Weighted clusters for the spin-1/2 Heisenberg model on a partly diamond-decorated maple-leaf lattice, J = (1, 0.3, −1, 0.5)

Spins 1/2 sit on the infinite maple-leaf lattice with each bond of one kind replaced by a bonded pair of sites, each joined to both its ends. Its 2D cell has twelve sites (A1 to A6, B1 to B6), and A5(1,1) is A5 shifted by (1,1) cells. Each cell's 27 bonds form four symmetry classes:
class 1, J₁ = 1: A1–A5(1,1), A1–A6(0,1), A2–A3, A2–A4, A3–A4, A5–A6(−1,0) (original bonds, making triangles)
class 2, J₂ = 0.3: A1–B2, A1–B3, A2–B1, A2–B6, A3–B2, A3–B3, A4–B4, A4–B5, A5–B4, A5–B5, A6–B1, A6–B6 (making squares)
class 3, J₃ = −1: B1–B6, B2–B3, B4–B5 (making dimers)
class 4, J₄ = 0.5: A1–A2, A1–A4(1,1), A2–A5(1,0), A3–A5, A3–A6(0,1), A4–A6 (original bonds, making hexagons)
H = Σ J Sᵢ·Sⱼ counts each bond once, with ħ = 1. Bound the ground-state energy per site, e.

Bounds are rounded outwards (lower ones down, upper ones up). Unless stated otherwise, gaps and percentages come from the printed numbers.

Let c₁, c₂, c₃, c₄ be the means of ⟨S·S⟩ over each class. Then e = 0.5 c₁ + 0.3 c₂ − 0.25 c₃ + 0.25 c₄. Adding angular momenta shows −c₃ ≥ −1/4 on a bond, 2c₁ + 2c₂ ≥ −3/2 on a four-arm star (A1, B2, B3, A6(0,1), A5(1,1)), 2c₁ + 2c₂ + 2c₄ ≥ −2 on a six-arm star (A1, A2, B2, B3, A6(0,1), A4(1,1), A5(1,1)) and 3c₁ ≥ −3/4 on a triangle (A1, A6(0,1), A5(1,1)). Multiplying by 0.25, 0.025, 0.125 and 1/15 and summing gives e ≥ −0.4000.

Any state bounds e from above. These repeat a unit along the given cell vectors, perhaps with commuting or disjoint gates on top, so that interval arithmetic can evaluate them on the infinite lattice.
optimized unit | repeated by | e ≤
24 unentangled spins | (1,2) (1,0) | −0.2413
24 spins with 54 commuting gates exp(−iθSᶻSᶻ), one a bond, in local axes | (1,2) (1,0) | −0.2976
one 16-site and four 2-site clusters | (1,2) (1,0) | −0.2898
one 16-site and four 2-site clusters joined by four 4-site gates | (1,2) (1,0) | −0.3004

For Anderson's cluster bound, spread one cell's total couplings, 6 for c₁, 3.6 for c₂, −3 for c₃ and 3 for c₄, over the matching terms in a cluster, to make an operator W. Averaged over its symmetry copies, ⟨W⟩ = 12e in the ground state, so e ≥ λ/12 for its lowest eigenvalue λ. The weights can be tuned, and other terms added with weights that cancel over equivalent places, since neither changes that average. These are six of 49 clusters tried with tuned weights, each the best trade-off of bound and simplicity in its size range, except V, picked as a weaker contrast:
I, A1 with five of its six neighbours and one further site: A1, A6(0,1), A5(1,1), A4(1,1), B2, B3, A3
II, A1 with its six neighbours and two further sites: A1, A6(0,1), A5(1,1), A2, B2, B3, A3, A4(1,1), A4
III, a square with six of its twelve neighbours: A1, A2, A3, A6(0,1), B2, B3, A4, A5(1,1), A5, A4(1,1)
IV, a square with its nine neighbours: A1, A2, A3, B2, B3, A6(0,1), A4, B1, B6, A5(1,1), A4(1,1), A5, A5(1,0)
V, a class-1 bond with its nine neighbours and two further sites: A1, A5(1,1), A6(0,1), A4(1,1), A3(1,1), B4(1,1), B5(1,1), B2, B3, A3, A2, A2(0,1), A4(0,1)
VI, a square with its twelve neighbours: A1, A2, A3, A6(0,1), B2, B3, A4, A5(1,1), A5, A4(1,1), A4(0,1), A5(1,0), B1, B6, B1(0,1), B6(0,1)

The table has certified lower bounds on e, with the number of free weights in brackets. The gap is from a row's best bound to the best trial state's energy, relative to that energy's magnitude, 0.3004.
cluster | sites | bonds by class | equal weights | tuned weights | added pair terms | added four-site terms | gap | seconds
I | 7 | 3+4+1+2 | −0.3923 | −0.3721 (4) | −0.3701 (6) | −0.3685 (9) | 23% | 0.1
II | 9 | 6+4+1+3 | −0.3742 | −0.3481 (8) | −0.3439 (14) | −0.3407 (77) | 13% | 1
III | 10 | 6+4+1+4 | −0.3713 | −0.3446 (3) | −0.3421 (5) | −0.3403 (8) | 13% | 0.7
IV | 13 | 6+6+2+5 | −0.3566 | −0.3421 (12) | −0.3375 (31) | not run | 12% | 5
V | 13 | 6+8+2+6 | −0.4197 | −0.3462 (14) | −0.3388 (38) | not run | 13% | 8
VI | 16 | 6+8+3+6 | −0.3474 | −0.3406 (6) | −0.3366 (15) | not run | 12% | 24
On VI, tuned weights close 14% of the gap from −0.3474 and added pair terms 8.5%.

Number the sites of IV from 1 to 13. Each row's terms share its weight evenly.
for | terms | equal weight | mean in a ground state of that W | tuned weight
c₁ | 1–6 | 1 | −0.092 | 0.73
c₁ | 1–10 | 1 | 0.069 | 0.85
c₁ | 2–3 | 1 | −0.128 | 1.37
c₁ | 2–7 | 1 | −0.222 | 1.17
c₁ | 3–7 | 1 | −0.239 | 1.34
c₁ | 6–10 | 1 | −0.703 | 0.54
c₂ | 1–4, 1–5 | 1.2 | −0.378 | 1.23
c₂ | 2–8, 2–9 | 1.2 | −0.368 | 0.81
c₂ | 3–4, 3–5 | 1.2 | −0.339 | 1.56
c₃ | 4–5 | −1.5 | 0.250 | −1.5
c₃ | 8–9 | −1.5 | 0.250 | −1.5
c₄ | 1–2 | 0.6 | −0.188 | 0.91
c₄ | 1–11 | 0.6 | −0.428 | 0.45
c₄ | 2–13 | 0.6 | −0.368 | 0.35
c₄ | 3–6 | 0.6 | −0.155 | 0.67
c₄ | 3–12 | 0.6 | −0.380 | 0.62
Equal weights let c₁ be −0.703 on 6–10 but 0.069 on the equivalent 1–10. Tuning gives these two terms the weights 0.54 and 0.85, and both means become −0.204 in a mixture of the tuned W's lowest states. For total Sᶻ = 1/2, 3/2, 5/2, 7/2, 9/2, W's lowest levels are −4.1047, −4.1040, −4.0659, −3.9834, −3.4353, and no other sector goes below the least of them. With these rounded weights, interval Cholesky factorization proves W ≥ −4.1047, so e ≥ −0.3421.

That optimum still tells apart operators that the lattice makes equivalent. Added terms equalize the sets (a), (b) and (c) in turn, each the best of up to four tried, using eight of the 19 further free weights.
set | added terms | mean just before its turn | weight
(a) | S·S on 2–4, 2–5 | 0.194 | −0.81
(a) | S·S on 4–6, 5–6 | 0.200 | 0.59
(a) | S·S on 7–8, 7–9 | 0.084 | −0.08
(a) | S·S on 8–13, 9–13 | 0.249 | 0.3
(b) | S·S on 1–7 | 0.041 | −0.09
(b) | S·S on 2–12 | 0.115 | 0.15
(b) | S·S on 3–10 | 0.026 | −0.14
(b) | S·S on 6–11 | 0.137 | 0.08
(c) | S·S on 3–8, 3–9 | 0.045 | 0.43
(c) | S·S on 4–7, 5–7 | 0.025 | −0.56
(c) | S·S on 4–10, 5–10 | 0.047 | 0.13
The 16 earlier weights are now 0.59, 0.54, 1.88, 1.62, 1.18, 0.19, 0.83, 1.72, 1.05, −1.5, −1.5, 1.02, 0.3, 0.69, 0.5, 0.49. With this rounding, W ≥ −4.0575, so e ≥ −0.3382, a gain of 0.0039. With unrounded weights, the three steps bring 61%, 26% and 13% of the gain. The table's −0.3375 comes from a separate certificate, with all 31 free weights tuned to seven decimals.

The best lower bound is the table's entry for VI with added pair terms, whose certificate isn't printed. So −0.3366 ≤ e ≤ −0.3004, which is 0.0591 to 0.0953 below the unentangled state's −0.2413. Diagonalizing 12 sites with periods (1,0) (0,1) gives an uncertified −0.3204.
uncertified mean | optimum of cluster VI | best trial state | difference × coefficient in e
c₁ | −0.2042 | −0.2022 | 0.0010
c₂ | −0.3240 | −0.2683 | 0.0167
c₃ | 0.2500 | 0.2485 | 0.0004
c₄ | −0.2990 | −0.2268 | 0.0181
The last column adds up to 0.0362, which is cluster VI's gap.

Retuning cluster IV, without added terms, at other values of J₄ gives these bounds, beside its uncertified means:
J₄ | e ≥ | c₁ | c₂ | c₃ | c₄
−0.1 | −0.2899 | −0.22 | −0.39 | 0.25 | −0.01
0.1 | −0.2968 | −0.22 | −0.39 | 0.25 | −0.13
0.3 | −0.3149 | −0.21 | −0.37 | 0.25 | −0.23
0.7 | −0.3754 | −0.19 | −0.30 | 0.25 | −0.36
0.9 | −0.4125 | −0.19 | −0.28 | 0.25 | −0.38
1.3 | −0.4935 | −0.17 | −0.25 | 0.25 | −0.42
Used as a trial state at another J₄, the original ground state has energy e + (0.5 c₄)(J₄ − 0.5), which can't be below that row's bound. Since e ≤ −0.3004, J₄ = 1.3 gives c₄ ≥ (−0.4935 + 0.3004)/0.4 ≥ −0.483 and J₄ = −0.1 gives c₄ ≤ (−0.2899 + 0.3004)/(−0.3) ≤ −0.035.